Order of two Bloch levels at k = (1/2, 1/2, 0) in a base-centred orthorhombic lattice with space group Cmcm

A particle in the infinite continuum has H = −∇² + V, with

V = −C₁ + 2 C₂
C₁ = cos x cos y
C₂ = cos x sin y sin z

The coordinates are the phases bᵢ·r of the conventional cell's reciprocal basis, so ∇² = ∂x² + 0.75∂y² + 1.25∂z², with energies in units of ħ²b₁²/2m. Reciprocal vectors G = (h, j, l) have integer entries with h + j even, and |G|² = h² + 0.75j² + 1.25l².

At Bloch vector k = (1/2, 1/2, 0), sector A is even under (x, y, z) → (x, y, −z + π) and (−x, −y, −z). Sector B is even under (x, y, −z + π), and odd under (−x, −y, z + π). Bound their lowest levels, E_A and E_B, and Δ = E_B − E_A.

Bounds are rounded outwards (lower ones down, upper ones up). Percentages, and bounds on Δ for this V, come from the printed numbers.

Term by term V ≥ −(1×1 + 2×1) = −3, and subdividing the cell proves V ≥ v = −2.24.

Sector A has symmetrized waves of kinetic energy 0.4375, 1.6875, 1.9375, …, of which twelve are needed.

function | kinetic energy t | mean square
f₁ = cos(x/2 + y/2) | 0.4375 | 1/2
f₂ = sin(x/2 + y/2) sin z | 1.6875 | 1/4
f₃ = cos(x/2 − 3y/2) | 1.9375 | 1/2
f₄ = cos(3x/2 − y/2) | 2.4375 | 1/2
f₅ = sin(x/2 − 3y/2) sin z | 3.1875 | 1/4
f₆ = sin(3x/2 − y/2) sin z | 3.6875 | 1/4
f₇ = cos(3x/2 + 3y/2) | 3.9375 | 1/2
f₈ = sin(3x/2 + 3y/2) sin z | 5.1875 | 1/4
f₉ = cos(x/2 + y/2) cos 2z | 5.4375 | 1/4
f₁₀ = cos(x/2 − 3y/2) cos 2z | 6.9375 | 1/4
f₁₁ = cos(3x/2 − y/2) cos 2z | 7.4375 | 1/4
f₁₂ = cos(3x/2 + 3y/2) cos 2z | 8.9375 | 1/4

C₁f₁ = (1/4) f₁ + (1/4) f₃ + (1/4) f₄ + (1/4) f₇
C₂f₁ = (1/4) f₂ − (1/4) f₅ − (1/4) f₆ + (1/4) f₈
Vf₁ = −0.25 f₁ + 0.5 f₂ − 0.25 f₃ − 0.25 f₄ − 0.5 f₅ − 0.5 f₆ − 0.25 f₇ + 0.5 f₈
C₁f₂ = −(1/4) f₂ − (1/4) f₅ + (1/4) f₆ + (1/4) f₈
C₂f₂ = (1/8) f₁ − (1/8) f₃ + (1/8) f₄ − (1/8) f₇ − (1/8) f₉ + (1/8) f₁₀ − (1/8) f₁₁ + (1/8) f₁₂
Vf₂ = 0.25 f₁ + 0.25 f₂ − 0.25 f₃ + 0.25 f₄ + 0.25 f₅ − 0.25 f₆ − 0.25 f₇ − 0.25 f₈ − 0.25 f₉ + 0.25 f₁₀ − 0.25 f₁₁ + 0.25 f₁₂

So f₁ has energy θ = 0.4375 − 0.25 = 0.1875, and squared couplings (after normalization) w₂ = 0.5²/2 = 0.125, w₃ = 0.25² = 0.0625, w₄ = 0.25² = 0.0625, w₅ = 0.5²/2 = 0.125, w₆ = 0.5²/2 = 0.125, w₇ = 0.25² = 0.0625 and w₈ = 0.5²/2 = 0.125. Orthogonal to f₁ and f₂, H ≥ t + v ≥ 1.9375 − 2.24 = −0.3025. So E = −0.479 is a lower bound if the Schur complement of H − E on f₁ and f₂ is nonnegative. Each other function lowers that by at most the product of its couplings over t + v − E, which leaves 1/2 × [[a, b], [b, c]], with
a = 0.6665 − 0.0625/0.1765 − 0.0625/0.6765 − 0.125/1.4265 − 0.125/1.9265 − 0.0625/2.1765 − 0.125/3.4265 ≥ 0.0022
c = 1.20825 − 0.0625/0.1765 − 0.0625/0.6765 − 0.03125/1.4265 − 0.03125/1.9265 − 0.0625/2.1765 − 0.03125/3.4265 − 0.03125/3.6765 − 0.03125/5.1765 − 0.03125/5.6765 − 0.03125/7.1765 ≥ 0.6613
|b| = |0.25 − 0.0625/0.1765 + 0.0625/0.6765 + 0.0625/1.4265 − 0.0625/1.9265 − 0.0625/2.1765 + 0.0625/3.4265| ≤ 0.0109
As a > 0 and ac ≥ b², E_A ≥ −0.479. From above, f₁ + u f₂ has energy (0.1875 + 0.5 u + 0.96875 u²)/(1 + 0.5 u²), and u = −0.27 gives E_A ≤ 0.119.

Sector B starts at t = 0.4375, 1.6875, 1.9375, …, of which twelve are needed.

function | t | mean square
g₁ = sin(x/2 + y/2) | 0.4375 | 1/2
g₂ = cos(x/2 + y/2) sin z | 1.6875 | 1/4
g₃ = sin(x/2 − 3y/2) | 1.9375 | 1/2
g₄ = sin(3x/2 − y/2) | 2.4375 | 1/2
g₅ = cos(x/2 − 3y/2) sin z | 3.1875 | 1/4
g₆ = cos(3x/2 − y/2) sin z | 3.6875 | 1/4
g₇ = sin(3x/2 + 3y/2) | 3.9375 | 1/2
g₈ = cos(3x/2 + 3y/2) sin z | 5.1875 | 1/4
g₉ = sin(x/2 + y/2) cos 2z | 5.4375 | 1/4
g₁₀ = sin(x/2 − 3y/2) cos 2z | 6.9375 | 1/4
g₁₁ = sin(3x/2 − y/2) cos 2z | 7.4375 | 1/4
g₁₂ = sin(3x/2 + 3y/2) cos 2z | 8.9375 | 1/4

C₁g₁ = −(1/4) g₁ − (1/4) g₃ + (1/4) g₄ + (1/4) g₇
C₂g₁ = (1/4) g₂ − (1/4) g₅ + (1/4) g₆ − (1/4) g₈
Vg₁ = 0.25 g₁ + 0.5 g₂ + 0.25 g₃ − 0.25 g₄ − 0.5 g₅ + 0.5 g₆ − 0.25 g₇ − 0.5 g₈
C₁g₂ = (1/4) g₂ + (1/4) g₅ + (1/4) g₆ + (1/4) g₈
C₂g₂ = (1/8) g₁ − (1/8) g₃ − (1/8) g₄ + (1/8) g₇ − (1/8) g₉ + (1/8) g₁₀ + (1/8) g₁₁ − (1/8) g₁₂
Vg₂ = 0.25 g₁ − 0.25 g₂ − 0.25 g₃ − 0.25 g₄ − 0.25 g₅ − 0.25 g₆ + 0.25 g₇ − 0.25 g₈ − 0.25 g₉ + 0.25 g₁₀ + 0.25 g₁₁ − 0.25 g₁₂

Here θ = 0.4375 + 0.25 = 0.6875, and w₂ = 0.5²/2 = 0.125, w₃ = 0.25² = 0.0625, w₄ = 0.25² = 0.0625, w₅ = 0.5²/2 = 0.125, w₆ = 0.5²/2 = 0.125, w₇ = 0.25² = 0.0625 and w₈ = 0.5²/2 = 0.125. Keeping g₁ and g₂, with E = −0.5 below 1.9375 − 2.24:
a = 1.1875 − 0.0625/0.1975 − 0.0625/0.6975 − 0.125/1.4475 − 0.125/1.9475 − 0.0625/2.1975 − 0.125/3.4475 ≥ 0.566
c = 0.96875 − 0.0625/0.1975 − 0.0625/0.6975 − 0.03125/1.4475 − 0.03125/1.9475 − 0.0625/2.1975 − 0.03125/3.4475 − 0.03125/3.6975 − 0.03125/5.1975 − 0.03125/5.6975 − 0.03125/7.1975 ≥ 0.463
|b| = |0.25 + 0.0625/0.1975 − 0.0625/0.6975 − 0.0625/1.4475 + 0.0625/1.9475 + 0.0625/2.1975 − 0.0625/3.4475| ≤ 0.477
As a > 0 and ac ≥ b², E_B ≥ −0.5. From above, g₁ + u g₂ has energy (0.6875 + 0.5 u + 0.71875 u²)/(1 + 0.5 u²), and u = −0.56 gives E_B ≤ 0.55.

So far −0.619 ≤ Δ ≤ 1.029, which leaves the order open. Now let P project on a sector's n functions of least kinetic energy, listed above or not. Ritz's upper bound ignores the rest. Schur's lower bound keeps the couplings to them, but lowers V to −2.24 among them. Aronszajn's lowers W = V + 2.24 ≥ 0 to WP(PWP)⁻¹PW, and also bounds the second level, which Temple's inequality needs.

sector | n | Ritz (upper) | Schur | Aronszajn | Temple | (upper − best lower)/splitting | time
A | 1 | 0.19 | −0.78 | −0.67 | no bound | 227% | 4 ms
A | 3 | 0.11 | −0.35 | −0.27 | −2.01 | 100% | 4 ms
A | 7 | −0.037 | −0.097 | −0.094 | −0.175 | 15% | 4 ms
A | 16 | −0.0733 | −0.0763 | −0.0762 | −0.0876 | 0.77% | 5 ms
A | 36 | −0.075627 | −0.075688 | −0.075686 | −0.076165 | 0.016% | 7 ms
A | 80 | −0.07567993 | −0.07568012 | −0.07568012 | −0.07568288 | 5.0×10⁻⁵% | 15 ms
B | 1 | 0.69 | −0.69 | −0.61 | no bound | 343% | 4 ms
B | 3 | 0.46 | −0.01 | 0.10 | no bound | 95% | 4 ms
B | 7 | 0.334 | 0.286 | 0.290 | 0.121 | 12% | 4 ms
B | 16 | 0.3077 | 0.3014 | 0.3017 | 0.2609 | 1.6% | 5 ms
B | 36 | 0.302944 | 0.302889 | 0.302890 | 0.302074 | 0.014% | 7 ms
B | 80 | 0.30289577 | 0.30289553 | 0.30289553 | 0.30288912 | 6.3×10⁻⁵% | 15 ms

Hence 0.37857546 ≤ Δ ≤ 0.37857589, and A is lower. Among all the levels at this k (uncertified), E_A is band 1 and E_B is band 2.

First-order perturbation theory gives Δ = 0.5. Second order gives 0.1875 − 0.125/1.25 − 0.0625/1.5 − 0.0625/2 − 0.125/2.75 − 0.125/3.25 − 0.0625/3.5 − 0.125/4.75 ≈ −0.114 for A, which is provably too low, by about 10% of |Δ|. For B it gives 0.6875 − 0.125/1.25 − 0.0625/1.5 − 0.0625/2 − 0.125/2.75 − 0.125/3.25 − 0.0625/3.5 − 0.125/4.75 ≈ 0.386, which is provably too high, by about 22% of |Δ|.

With λV in place of V, second order predicts Δ ≈ 0.5 λ.

λ | predicted | certified Δ
−1 | −0.500 | [−0.379, −0.378]
0.25 | 0.125 | [0.123, 0.124]
0.5 | 0.250 | [0.235, 0.236]
1 | 0.500 | [0.378, 0.379]
2 | 1.00 | [0.334, 0.335]
4 | 2.00 | [0.140, 0.141]